The first gap of a non-separable three-dimensional optical lattice, without searching the zone

An atom in the infinite continuum has H = −(∂x² + 0.75∂y² + 0.75∂z²) + V, of period 2π in each coordinate, with

V = −C₁ − C₂ − 1.5 C₃ + 1.5 C₄ − 0.4 C₅ − C₆
C₁ = cos x
C₂ = cos y
C₃ = cos z
C₄ = cos x cos y
C₅ = cos x cos z
C₆ = cos 2x cos y

All quantities are dimensionless, and Eₙ(k) is the nth Bloch level. Bound Δ = min E₂(k) − max E₁(k).

Bounds are rounded outwards (lower ones down, upper ones up). Percentages and bounds on Δ come from the printed numbers.

First compare with separable potentials. For factors in [−1, 1], a product falls short of 1 by at most the sum of their shortfalls, and is at most the mean of their squares. Both bounds are exact at the origin:

−1 + cos x + cos y ≤ C₄ ≤ 1/2 + (1/4) cos 2x + (1/4) cos 2y
−1 + cos x + cos z ≤ C₅ ≤ 1/2 + (1/4) cos 2x + (1/4) cos 2z
−1 + cos 2x + cos y ≤ C₆ ≤ 1/2 + (1/4) cos 4x + (1/4) cos 2y
V ≥ V₋ = −2.2 + 0.5 cos x − 0.1 cos 2x − 0.25 cos 4x + 0.5 cos y − 0.25 cos 2y − 1.5 cos z − 0.1 cos 2z
V ≤ V₊ = 2.15 − 1.4 cos x − 0.625 cos 2x − 2 cos y + 0.375 cos 2y − 1.9 cos z

Their bands are sums of one-dimensional bands, whose edges are periodic or antiperiodic levels. Leaving out the constants:

axis | V₋: band 1 starts above | V₋: band 2 starts above | V₊: band 1 ends below
x | −0.125 | 0.474 | −0.827
y | −0.183 | 0.419 | −1.055
z | −0.837 | 0.470 | −1.105

So E₁ ≤ 2.15 − 0.827 − 1.055 − 1.105 = −0.837 and, exciting along x, E₂ ≥ −2.2 + 0.474 − 0.183 − 0.837 = −2.746. These bounds overlap, so they don't decide whether there is a gap.

Next put walls at x, y, z = ±π. Every Bloch state is allowed by free (Neumann) walls, and every state within hard (Dirichlet) walls obeys any Bloch condition. So at all k, E₂ is at least the second free level N₂, and E₁ at most the first hard level D₁. The box's states separate by parity. Term by term V ≥ −(1×1 + 1×1 + 1.5×1 + 1.5×1 + 0.4×1 + 1×1) = −6.4, and subdividing the cell proves V ≥ v = −3.61.

The factor cosⁿ(x/2) vanishes on the walls, and has ⟨−∂x²⟩ = n²/(8n − 4) and ⟨cos hx⟩ = n!²/[(n − h)!(n + h)!]. The product with n = 2, 1 and 3 has kinetic energy 1/3 + 3/16 + 27/80, and ⟨C₁⟩ = 2/3, ⟨C₂⟩ = 1/2, ⟨C₃⟩ = 3/4, ⟨C₄⟩ = 1/3, ⟨C₅⟩ = 1/2 and ⟨C₆⟩ = 1/12. So D₁ ≤ −1.216.

N₂ is the least of the second all-even free level and the other parities' lowest ones.

In large bases of sines and cosines, Ritz's method and a Schur complement, with V ≥ −3.61 on the omitted functions, give:

walls | first function | its energy | lowest level | second level
free | 1 | 0 | [−1.473, −1.472] | [−0.824, −0.823]
free | sin(z/2) | 0.9375 | [−0.178, −0.177] | –
free | sin(y/2) | 0.6875 | [−1.10141, −1.10140] | –
free | sin(x/2) | 0.75 | [−1.006, −1.005] | –
free | sin(y/2) sin(z/2) | 1.625 | [0.277, 0.278] | –
free | sin(x/2) sin(z/2) | 1.5875 | [0.071, 0.072] | –
free | sin(x/2) sin(y/2) | 1.8125 | [0.124, 0.125] | –
free | sin(x/2) sin(y/2) sin(z/2) | 2.65 | [1.339, 1.340] | –
hard | cos(x/2) cos(y/2) cos(z/2) | −0.85 | [−1.28105, −1.28104] | –

So N₂ ≥ −1.10141, from the sin(y/2) level, D₁ ≤ −1.28104, and Δ ≥ 0.17963. Conversely, E₂ ≤ −1.10140 at k = (0, 1/2, 0) and E₁ ≥ −1.28105 at (1/2, 1/2, 1/2), so Δ ≤ 0.17965. Reflected in the walls, a box's states are Bloch states, and here the walls lose nothing within the precision. Smaller bases, with at least one function for each level, fall short of that upper bound on Δ as follows.

kinetic energy up to | free functions | N₂ ≥ | D₁ ≤ | Δ ≥ | relative shortfall | time
1 | 15 | −3.07 | −0.84 | −2.23 | 1341% | 79 ms
2.5 | 40 | −1.65 | −1.13 | −0.52 | 389% | 0.2 s
5 | 99 | −1.107 | −1.245 | 0.138 | 23% | 0.1 s
10 | 247 | −1.1019 | −1.2803 | 0.1784 | 0.70% | 0.2 s
20 | 628 | −1.10141 | −1.28101 | 0.17960 | 0.028% | 0.3 s

Moving one pair of walls to 0 and 2π gives N₂ ≥ −1.392 and D₁ ≤ −0.992 for x; N₂ ≥ −1.399 and D₁ ≤ −1.086 for y; N₂ ≥ −1.47 and D₁ ≤ 0.1 for z. Each of these fails to separate the bands.